The spin of five strongly repelling electrons on a seven-site cluster with 13 bonds

The seven sites have one orbital each, and the 13 bonds are 1–2–…–7, 1–4, 1–6, 2–6, 3–5, 3–7, 4–7 and 5–7. The Hamiltonian is H = −t Σ hᵢⱼ + U Σ nᵢ↑nᵢ↓, where hᵢⱼ = Σσ (c†ᵢσ cⱼσ + h.c.) hops along a bond. Here t = −1, so energies are in units of |t|.

This finite Hubbard model holds five electrons, and E(S) is its lowest energy with total spin S. Which spin does the ground state have at large U, and from which U on can that be proved?

Each U that suffices for the proof is rounded up, as are bounds marked ≤. Ratios come from the printed numbers.

The one-electron levels are −2.24177, −2, −1, 0, 0.18533, 1.27197 and 3.78447. The fully polarized state fills the lowest five, for an energy of −5.0564 at any U. Let T be the hopping, P project on states with no doubly occupied site, and Q = 1 − P. At U = ∞ only PTP is left.

S | multiplets in P | in Q | lowest of T | lowest of PTP
1/2 | 105 | 385 | −9.4835 | −5.5725
3/2 | 84 | 140 | −7.4835 | −5.4229
5/2 | 21 | 0 | −5.0564 | −5.0564

The doublet wins at U = ∞, and since that state feels no repulsion, its energy E* ≈ −5.5725 is an upper bound at every U. For another spin, let γ be the height of PTP above E*, and κ the depth of T below E*, so that Q(H − E*)Q ≥ U − κ. With B = QTP, the Schur complement shows that this spin lies above E* once U > κ + ‖B(PTP − E*)⁻¹B†‖, and more crudely once U > κ + ‖B‖²/γ. For S = 3/2 the crude value is about 1.9110 + 17.62/0.1496. Keeping all of QHQ gives the exact U at which the spin passes E*. Each value is rounded up and verified (0.03 s in all), and covers every larger U. S = 5/2 has no states in Q, and stays above E*.

S | κ | γ | ‖B‖² | U that suffices: crude | with the resolvent | with all of QHQ
3/2 | 1.9110 | 0.1496 | 17.62 | 120 | 39.4 | 35.2

So the ground state is a doublet for every U ≥ 35.2. The crude test asks for 3.4 times that, and the resolvent for 1.12 times. The doublet's own energy is lower at finite U, and an upper bound found at one U holds for all smaller U. Using it in place of E* extends the proof a step at a time.

from U | E(1/2) ≤ | first other spin to reach it | proved down to U
35.2 | −5.8312 | 3/2 | 11.9
11.9 | −6.3324 | 3/2 | 4.09
4.09 | −7.4294 | 3/2 | 0.11
0.11 | −9.3995 | none | 0

Together these prove S = 1/2 for all U ≥ 0. Uncertified values of E(S) − E*, for the spins that depend on U, are:

U | S = 1/2 | S = 3/2
1 | −3.216 | −1.465
2 | −2.662 | −1.154
5 | −1.616 | −0.649
10 | −0.897 | −0.322
20 | −0.456 | −0.105
50 | −0.182 | 0.043
100 | −0.091 | 0.096

Other electron numbers N < 7 go the same way.

N | E* | other S | κ | γ | ‖B‖² | U with the resolvent | with all of QHQ
2 | −4.2418 (S = 1) | 0 | 0.2417 | 0.3754 | 15.32 | 6.38 | 1.9
3 | −5.2418 (S = 3/2) | 1/2 | 1.2417 | 0.0909 | 17.14 | 50.6 | 46.1
4 | −5.5498 (S = 1) | 0 | 2.9337 | 0.1966 | 23.28 | 49.7 | 44.4
4 | the same | 2 | −0.3080 | 0.3080 | 0.00 | 0 | 0
6 | −3.7845 (S = 3) | 0 | 6.6990 | 0.5660 | 26.57 | 25.6 | 17.7
6 | the same | 1 | 5.6990 | 0.2909 | 23.02 | 39.3 | 33
6 | the same | 2 | 3.5137 | 0.1565 | 15.52 | 37.2 | 33